A lower bound worked in full for propynal (HCCCHO) with C3–O at 2.4 Å, (4e, 4o)

The model geometry is planar Cs, with these bond lengths in Å: C1–C2 1.20; C2–C3 1.43; C3–O 1.19; C1–H1 1.05; C3–H2 1.12. Angles: C2–C1–H1 180°, C1–C2–C3 180°, O–C3–C2 126°, H2–C3–C2 112°. From there C3–O is set to 2.4 Å, the pieces moving rigidly. H is the Coulomb Hamiltonian of 4 electrons in the 4 natural orbitals of a ¹A′ CASSCF/cc-pVDZ solution, with 12 inner orbitals (11 a′, 1 a″) kept full.

Orbitals (Cs labels; main atomic weights):
1 (a′): σ(C3–O); O 2p 54%, C3 2p 32%
2 (a″): π(C3–O); O 2p 53%, C3 2p 42%
3 (a″): π*(C3–O); C3 2p 47%, O 2p 46%
4 (a′): σ*(C3–O); O 2p 45%, C3 2p 35%

With E_pq = Σ_σ a†_pσ a_qσ, and leaving out the constant energy of the nuclei and inner orbitals, H = Σ h_pq E_pq + ½ Σ (pq|rs)(E_pq E_rs − δ_qr E_ps). The integrals below, rounded to whole millihartrees (mEh), define this finite model, whose lower bounds say nothing about the continuum. Those not related to them by permutation symmetry are zero.
h₁₁ = −1727, h₂₂ = −1569, h₃₃ = −1519, h₄₄ = −1610, h₁₄ = 200, h₂₃ = 301
(11|11) = 486, (22|22) = 434, (33|33) = 434, (44|44) = 509, (11|22) = 418, (11|33) = 414, (11|44) = 492, (22|33) = 433, (22|44) = 430, (33|44) = 428
(12|12) = 22, (13|13) = 19, (14|14) = 228, (23|23) = 232, (24|24) = 22, (34|34) = 24
(11|14) = −63, (11|23) = −83, (12|34) = 23, (13|24) = 20, (13|34) = 2, (14|22) = −65, (14|23) = 193, (14|33) = −49, (14|44) = −53, (22|23) = −91, (23|33) = −71, (23|44) = −72, (24|34) = 2

Enclose its lowest singlet energy E by a trial state and a certificate short enough to check.

Energy bounds are rounded outwards (lower ones down, upper ones up), and floors on eigenvalues and the certificate's constant are rounded down. Gaps come from the printed energies.

The determinant Φ with occupations |2200⟩ has E₀ = 2h₁₁ + 2h₂₂ + (11|11) + (22|22) + 4(11|22) − 2(12|12) = −4044. These orthogonal functions have its spin:
E₃₂²Φ/2, with coupling to Φ (23|23) = 232, lies −2h₂₂ + 2h₃₃ − (22|22) + (33|33) − 4(11|22) + 4(11|33) + 2(12|12) − 2(13|13) = 90 above it
E₄₁²Φ/2, with coupling to Φ (14|14) = 228, lies −2h₁₁ + 2h₄₄ − (11|11) + (44|44) − 4(11|22) + 4(22|44) + 2(12|12) − 2(24|24) = 305 above it
E₃₁²E₄₂²Φ/4, with coupling to Φ 0
E₃₁E₄₂Φ, with squared norm 4 and coupling to Φ 4(13|24) − 2(14|23) = −306
On Φ and these, H − E₀ has the lower triangle [0; 232, 90; 228, 0, 305; 0, 228, 232, 393; −306, −432, −432, −306, 88]. The coefficients 1, −1.02, −0.67, 0.45, −0.2 give E ≤ −4044 − 928.899/2.8518 ≤ −4369.72. Full CI, which is numerically exact, gives E ≤ −4389.475, so the correlation energy E₀ − E is 345.475 mEh.

On 4 electrons, H is a sum over pairs of K = (h + h′)/3 + v, where h and h′ act on the pair's two electrons and v is their repulsion. A singlet has on average 3 singlet and 3 triplet pairs. Each costs at least K's lowest eigenvalue for its spin (the D condition). The normalized pair 11 has 2×(−1727)/3 + 486 = −665.3, and 12 has (−1727 − 1569)/3 + 418 ± 22. Here are K's blocks, as rounded lower triangles, each with a floor on its eigenvalues that was proved by exact elimination.
Singlet 11, 14, 22, 23, 33, 44: [−665.3; 5.2, −392.3; 22.0, 0, −612.0; 0, 43.0, 13.2, −364.3; 19.0, 2.8, 232.0, 41.5, −578.7; 228.0, 19.3, 22.0, 2.8, 24.0, −564.3] ≥ −848.9
Singlet 12, 13, 24, 34: [−658.7; 17.3, −649.0; 1.7, 216.0, −607.7; 213.0, 19.7, 30.3, −591.0] ≥ −856.1
Triplet 12, 13, 24, 34: [−702.7; 17.3, −687.0; −1.7, −170.0, −651.7; −173.0, −15.7, 26.3, −639.0] ≥ −857.0
Triplet 14, 23: [−848.3; 3.0, −828.3] ≥ −848.8
So E ≥ −3×856.1 − 3×857.0 = −5139.3, a gap of 217% of the correlation energy.

Holes give the Q condition. The full shell has the Fock elements F₁₁ = −1727 + 486 + 2×418 − 22 + 2×414 − 19 + 2×492 − 228 = 1138, F₂₂ = −1569 + 434 + 2×418 − 22 + 2×433 − 232 + 2×430 − 22 = 1151, F₃₃ = −1519 + 434 + 2×414 − 19 + 2×433 − 232 + 2×428 − 24 = 1190, F₄₄ = −1610 + 509 + 2×492 − 228 + 2×430 − 22 + 2×428 − 24 = 1325, F₁₄ = −146 and F₂₃ = −173, and the energy tr(h + F) = −1621. Its 4 holes have −F for h and the same repulsion, and form 3 singlet and 3 triplet pairs.
Singlet 11, 14, 22, 23, 33, 44: [−272.7; −20.3, −101.0; 22.0, 0, −333.3; 0, 43.0, −47.1, −115.3; 19.0, 2.8, 232.0, −18.9, −359.3; 228.0, −6.1, 22.0, 2.8, 24.0, −374.3] ≥ −579.8
Singlet 12, 13, 24, 34: [−323.0; −25.3, −343.0; −16.3, 216.0, −373.3; 213.0, 1.7, −12.3, −386.3] ≥ −584.0
Triplet 12, 13, 24, 34: [−367.0; −25.3, −381.0; 16.3, −170.0, −417.3; −173.0, 2.3, −16.3, −434.3] ≥ −585.4
Triplet 14, 23: [−557.0; 3.0, −579.3] ≥ −579.8
So E ≥ −1621 − 3×584.0 − 3×585.4 = −5129.2, a gap of 214%.

Subtracting squares first does better. Let γ_pq = ⟨E_pq⟩ and Γ_pq,rs = Σ_στ ⟨a†_pσ a†_qτ a_sτ a_rσ⟩ = Γ_qp,sr = Γ_rs,pq in a real state, so that ⟨H⟩ = Σ h_pq γ_pq + ½ Σ (pr|qs) Γ_pq,rs. ‖B‖² is ⟨B†B⟩ summed over any spin components, P†_pq = a†_p↑a†_q↓ + a†_q↑a†_p↓ (one term if p = q), and σ_pq = a†_p σ a_q with Pauli's matrices.
s₁ = ‖E₁₄ + 0.8E₂₃ + 0.74E₃₂ + 0.59E₄₁‖² = 0.3481γ₁₁ + 0.5476γ₂₂ + 0.64γ₃₃ + γ₄₄ + 1.3481Γ₁₄,₄₁ + 1.1876Γ₂₃,₃₂ + 1.18Γ₁₁,₄₄ + 2.424Γ₁₂,₄₃ + 2.4732Γ₁₃,₄₂ + 1.184Γ₂₂,₃₃
s₂ = ‖P†₁₂ − 0.89P†₁₃ − 0.6P†₂₄ + 0.43P†₃₄‖² = 4.674 − 1.7921γ₁₁ − 1.36γ₂₂ − 0.977γ₃₃ − 0.5449γ₄₄ + 1.9654γ₁₄ + 2.296γ₂₃ + Γ₁₂,₁₂ + Γ₁₂,₂₁ + 0.7921Γ₁₃,₁₃ + 0.7921Γ₁₃,₃₁ + 0.36Γ₂₄,₂₄ + 0.36Γ₂₄,₄₂ + 0.1849Γ₃₄,₃₄ + 0.1849Γ₃₄,₄₃ − 1.78Γ₁₂,₁₃ − 1.2Γ₁₂,₂₄ − 1.78Γ₁₂,₃₁ + 0.86Γ₁₂,₃₄ − 1.2Γ₁₂,₄₂ + 0.86Γ₁₂,₄₃ + 1.068Γ₁₃,₂₄ − 0.7654Γ₁₃,₃₄ + 1.068Γ₁₃,₄₂ − 0.7654Γ₁₃,₄₃ − 0.516Γ₂₄,₃₄ − 0.516Γ₂₄,₄₃
s₃ = ‖P†₂₃ − 0.9P†₂₂ − 0.56P†₃₃ + 0.3P†₁₄‖² = 3.3036 − 0.09γ₁₁ − 1.81γ₂₂ − 1.3136γ₃₃ − 0.09γ₄₄ + 2.92γ₂₃ + 0.09Γ₁₄,₁₄ + 0.09Γ₁₄,₄₁ + 0.405Γ₂₂,₂₂ + Γ₂₃,₂₃ + Γ₂₃,₃₂ + 0.1568Γ₃₃,₃₃ − 0.54Γ₁₄,₂₂ + 0.6Γ₁₄,₂₃ + 0.6Γ₁₄,₃₂ − 0.336Γ₁₄,₃₃ − 1.8Γ₂₂,₂₃ + 0.504Γ₂₂,₃₃ − 1.12Γ₂₃,₃₃
s₄ = ‖E₁₄ + 0.58E₄₁ − 0.39E₂₂ + 0.43‖² = 0.1849 + 0.3364γ₁₁ − 0.1833γ₂₂ + γ₄₄ + 1.3588γ₁₄ + 1.3364Γ₁₄,₄₁ + 0.1521Γ₂₂,₂₂ + 1.16Γ₁₁,₄₄ − 1.2324Γ₁₂,₄₂
s₅ = ‖P†₁₁ + 0.5P†₄₄ − 0.39P†₁₄ − 0.16P†₂₃‖² = 1.6054 − 1.1521γ₁₁ − 0.0256γ₂₂ − 0.0256γ₃₃ − 0.4021γ₄₄ + 1.17γ₁₄ + 0.5Γ₁₁,₁₁ + 0.1521Γ₁₄,₁₄ + 0.1521Γ₁₄,₄₁ + 0.0256Γ₂₃,₂₃ + 0.0256Γ₂₃,₃₂ + 0.125Γ₄₄,₄₄ − 0.78Γ₁₁,₁₄ − 0.32Γ₁₁,₂₃ + 0.5Γ₁₁,₄₄ + 0.1248Γ₁₄,₂₃ + 0.1248Γ₁₄,₃₂ − 0.39Γ₁₄,₄₄ − 0.16Γ₂₃,₄₄
s₆ = ‖E₁₂ + 0.78E₄₃ + 0.22E₂₁ + 0.17E₃₄‖² = 0.0484γ₁₁ + γ₂₂ + 0.6084γ₃₃ + 0.0289γ₄₄ + 1.0484Γ₁₂,₂₁ + 0.6373Γ₃₄,₄₃ + 0.44Γ₁₁,₂₂ + 1.6348Γ₁₃,₂₄ + 0.6832Γ₁₄,₂₃ + 0.2652Γ₃₃,₄₄
s₇ = ‖σ₂₂ − 0.94σ₄₄ − 0.74σ₃₃ + 0.68σ₁₁‖² = 1.3872γ₁₁ + 3γ₂₂ + 1.6428γ₃₃ + 2.6508γ₄₄ − 1.3872Γ₁₁,₁₁ − 1.36Γ₁₂,₁₂ − 2.72Γ₁₂,₂₁ + 1.0064Γ₁₃,₁₃ + 2.0128Γ₁₃,₃₁ + 1.2784Γ₁₄,₁₄ + 2.5568Γ₁₄,₄₁ − 3Γ₂₂,₂₂ + 1.48Γ₂₃,₂₃ + 2.96Γ₂₃,₃₂ + 1.88Γ₂₄,₂₄ + 3.76Γ₂₄,₄₂ − 1.6428Γ₃₃,₃₃ − 1.3912Γ₃₄,₃₄ − 2.7824Γ₃₄,₄₃ − 2.6508Γ₄₄,₄₄
s₈ = ‖E₁₃ + 0.66E₁₂ + 0.57E₄₂ + 0.42E₂₄‖² = 0.7605γ₂₂ + γ₃₃ + 0.1764γ₄₄ + 1.32γ₂₃ + 0.4356Γ₁₂,₂₁ + Γ₁₃,₃₁ + 0.5013Γ₂₄,₄₂ + 0.7524Γ₁₂,₂₄ + 1.32Γ₁₂,₃₁ + 1.14Γ₁₂,₃₄ + 0.5544Γ₁₄,₂₂ + 0.84Γ₁₄,₃₂ + 0.4788Γ₂₂,₄₄
s₉ = ‖E₃₃ − 0.99E₁₁ + 0.98E₂₂ − 0.93E₄₄‖² = 0.9801γ₁₁ + 0.9604γ₂₂ + γ₃₃ + 0.8649γ₄₄ + 0.9801Γ₁₁,₁₁ − 1.9404Γ₁₂,₁₂ − 1.98Γ₁₃,₁₃ + 1.8414Γ₁₄,₁₄ + 0.9604Γ₂₂,₂₂ + 1.96Γ₂₃,₂₃ − 1.8228Γ₂₄,₂₄ + Γ₃₃,₃₃ − 1.86Γ₃₄,₃₄ + 0.8649Γ₄₄,₄₄

In ⟨H⟩ − 142s₁ − 10s₂ − 33.9s₃ − 20s₄ − 23s₅ − 10s₆ − 1.9s₇ − 3s₈ − s₉, these coefficients change:
constant: −4.674×10 − 3.3036×33.9 − 0.1849×20 − 1.6054×23 ≥ −199.36
γ₁₁: −1727 − 0.3481×142 + 1.7921×10 + 0.09×33.9 − 0.3364×20 + 1.1521×23 − 0.0484×10 − 1.3872×1.9 − 0.9801×1 ≈ −1739.79
γ₂₂: −1569 − 0.5476×142 + 1.36×10 + 1.81×33.9 + 0.1833×20 + 0.0256×23 − 10 − 3×1.9 − 0.7605×3 − 0.9604×1 ≈ −1586.49
γ₃₃: −1519 − 0.64×142 + 0.977×10 + 1.3136×33.9 + 0.0256×23 − 0.6084×10 − 1.6428×1.9 − 3 − 1 ≈ −1568.2
γ₄₄: −1610 − 142 + 0.5449×10 + 0.09×33.9 − 20 + 0.4021×23 − 0.0289×10 − 2.6508×1.9 − 0.1764×3 − 0.8649×1 ≈ −1760.97
γ₁₄: 400 − 1.9654×10 − 1.3588×20 − 1.17×23 = 326.26
γ₂₃: 602 − 2.296×10 − 2.92×33.9 − 1.32×3 ≈ 476.09
Γ₁₁,₁₁: 243 − 0.5×23 + 1.3872×1.9 − 0.9801×1 ≈ 233.16
Γ₁₂,₁₂: 418 − 10 + 1.36×1.9 + 1.9404×1 ≈ 412.52
Γ₁₂,₂₁: 22 − 10 − 1.0484×10 + 2.72×1.9 − 0.4356×3 ≈ 5.38
Γ₁₃,₁₃: 414 − 0.7921×10 − 1.0064×1.9 + 1.98×1 ≈ 406.15
Γ₁₃,₃₁: 19 − 0.7921×10 − 2.0128×1.9 − 3 ≈ 4.25
Γ₁₄,₁₄: 492 − 0.09×33.9 − 0.1521×23 − 1.2784×1.9 − 1.8414×1 ≈ 481.18
Γ₁₄,₄₁: 228 − 1.3481×142 − 0.09×33.9 − 1.3364×20 − 0.1521×23 − 2.5568×1.9 ≈ −1.57
Γ₂₂,₂₂: 217 − 0.405×33.9 − 0.1521×20 + 3×1.9 − 0.9604×1 ≈ 204.97
Γ₂₃,₂₃: 433 − 33.9 − 0.0256×23 − 1.48×1.9 − 1.96×1 ≈ 393.74
Γ₂₃,₃₂: 232 − 1.1876×142 − 33.9 − 0.0256×23 − 2.96×1.9 ≈ 23.25
Γ₂₄,₂₄: 430 − 0.36×10 − 1.88×1.9 + 1.8228×1 ≈ 424.65
Γ₂₄,₄₂: 22 − 0.36×10 − 3.76×1.9 − 0.5013×3 ≈ 9.75
Γ₃₃,₃₃: 217 − 0.1568×33.9 + 1.6428×1.9 − 1 ≈ 213.81
Γ₃₄,₃₄: 428 − 0.1849×10 + 1.3912×1.9 + 1.86×1 ≈ 430.65
Γ₃₄,₄₃: 24 − 0.1849×10 − 0.6373×10 + 2.7824×1.9 ≈ 21.06
Γ₄₄,₄₄: 254.5 − 0.125×23 + 2.6508×1.9 − 0.8649×1 ≈ 255.8
Γ₁₁,₁₄: −126 + 0.78×23 = −108.06
Γ₁₁,₂₂: 22 − 0.44×10 = 17.6
Γ₁₁,₂₃: 0.32×23 = 7.36
Γ₁₁,₄₄: 228 − 1.18×142 − 1.16×20 − 0.5×23 = 25.74
Γ₁₂,₁₃: −166 + 1.78×10 = −148.2
Γ₁₂,₂₄: 1.2×10 − 0.7524×3 ≈ 9.74
Γ₁₂,₃₁: 1.78×10 − 1.32×3 = 13.84
Γ₁₂,₃₄: 40 − 0.86×10 − 1.14×3 = 27.98
Γ₁₂,₄₂: −130 + 1.2×10 + 1.2324×20 ≈ −93.35
Γ₁₂,₄₃: 386 − 2.424×142 − 0.86×10 ≈ 33.19
Γ₁₃,₂₄: 46 − 1.068×10 − 1.6348×10 ≈ 18.97
Γ₁₃,₃₄: 4 + 0.7654×10 ≈ 11.65
Γ₁₃,₄₂: 386 − 2.4732×142 − 1.068×10 ≈ 24.13
Γ₁₃,₄₃: −98 + 0.7654×10 ≈ −90.35
Γ₁₄,₂₂: 0.54×33.9 − 0.5544×3 ≈ 16.64
Γ₁₄,₂₃: 46 − 0.6×33.9 − 0.1248×23 − 0.6832×10 ≈ 15.96
Γ₁₄,₃₂: 40 − 0.6×33.9 − 0.1248×23 − 0.84×3 ≈ 14.27
Γ₁₄,₃₃: 4 + 0.336×33.9 ≈ 15.39
Γ₁₄,₄₄: −106 + 0.39×23 = −97.03
Γ₂₂,₂₃: −182 + 1.8×33.9 = −120.98
Γ₂₂,₃₃: 232 − 1.184×142 − 0.504×33.9 ≈ 46.79
Γ₂₂,₄₄: 22 − 0.4788×3 ≈ 20.56
Γ₂₃,₃₃: −142 + 1.12×33.9 ≈ −104.03
Γ₂₃,₄₄: 4 + 0.16×23 = 7.68
Γ₂₄,₃₄: −144 + 0.516×10 = −138.84
Γ₂₄,₄₃: 4 + 0.516×10 = 9.16
Γ₃₃,₄₄: 24 − 0.2652×10 ≈ 21.35
Sharing each, unrounded, among its equal moments gives new integrals, and a new K.
Singlet 11, 14, 22, 23, 33, 44: [−693.55; 0.49, −687.30; 17.60, 11.77, −647.72; 5.20, 15.11, 26.67, −634.57; 19.00, 10.88, 46.79, 38.65, −617.85; 25.74, 8.29, 20.56, 5.43, 21.35, −662.39] ≥ −709.78
Singlet 12, 13, 24, 34: [−690.86; 12.17, −692.26; 12.57, 21.55, −681.42; 30.59, 15.03, 14.51, −658.00] ≥ −709.82
Triplet 12, 13, 24, 34: [−701.61; −1.67, −700.77; −2.83, −2.58, −700.92; −2.61, −3.38, 5.35, −700.13] ≥ −705.97
Triplet 14, 23: [−684.17; 0.84, −681.07] ≥ −684.39
So E ≥ −199.36 − 3×709.82 − 3×705.97 = −4446.73, a gap of 17%, and with the short trial state −4446.73 ≤ E ≤ −4369.72.

What each square buys, with the weights optimized afresh each time:
square | E ≥ with those up to it | E ≥ with all but it
s₁ | −4511.4 | −5072
s₂ | −4508.1 | −4454.3
s₃ | −4483.9 | −4474.6
s₄ | −4462.4 | −4457.3
s₅ | −4450.5 | −4456.4
s₆ | −4449.0 | −4450.5
s₇ | −4447.2 | −4448.3
s₈ | −4446.6 | −4447.2
s₉ | −4446.2 | −4446.6

A semidefinite program over all squares of aa, a†a† and a†a (DQG) certifies −4394.07 (a gap of 1.3%, in 0.06 s). Adding T1 and T2′, the sums of two squares of cubic operators whose three-electron terms cancel, gives −4389.998 (a gap of 0.15%, in 0.2 s).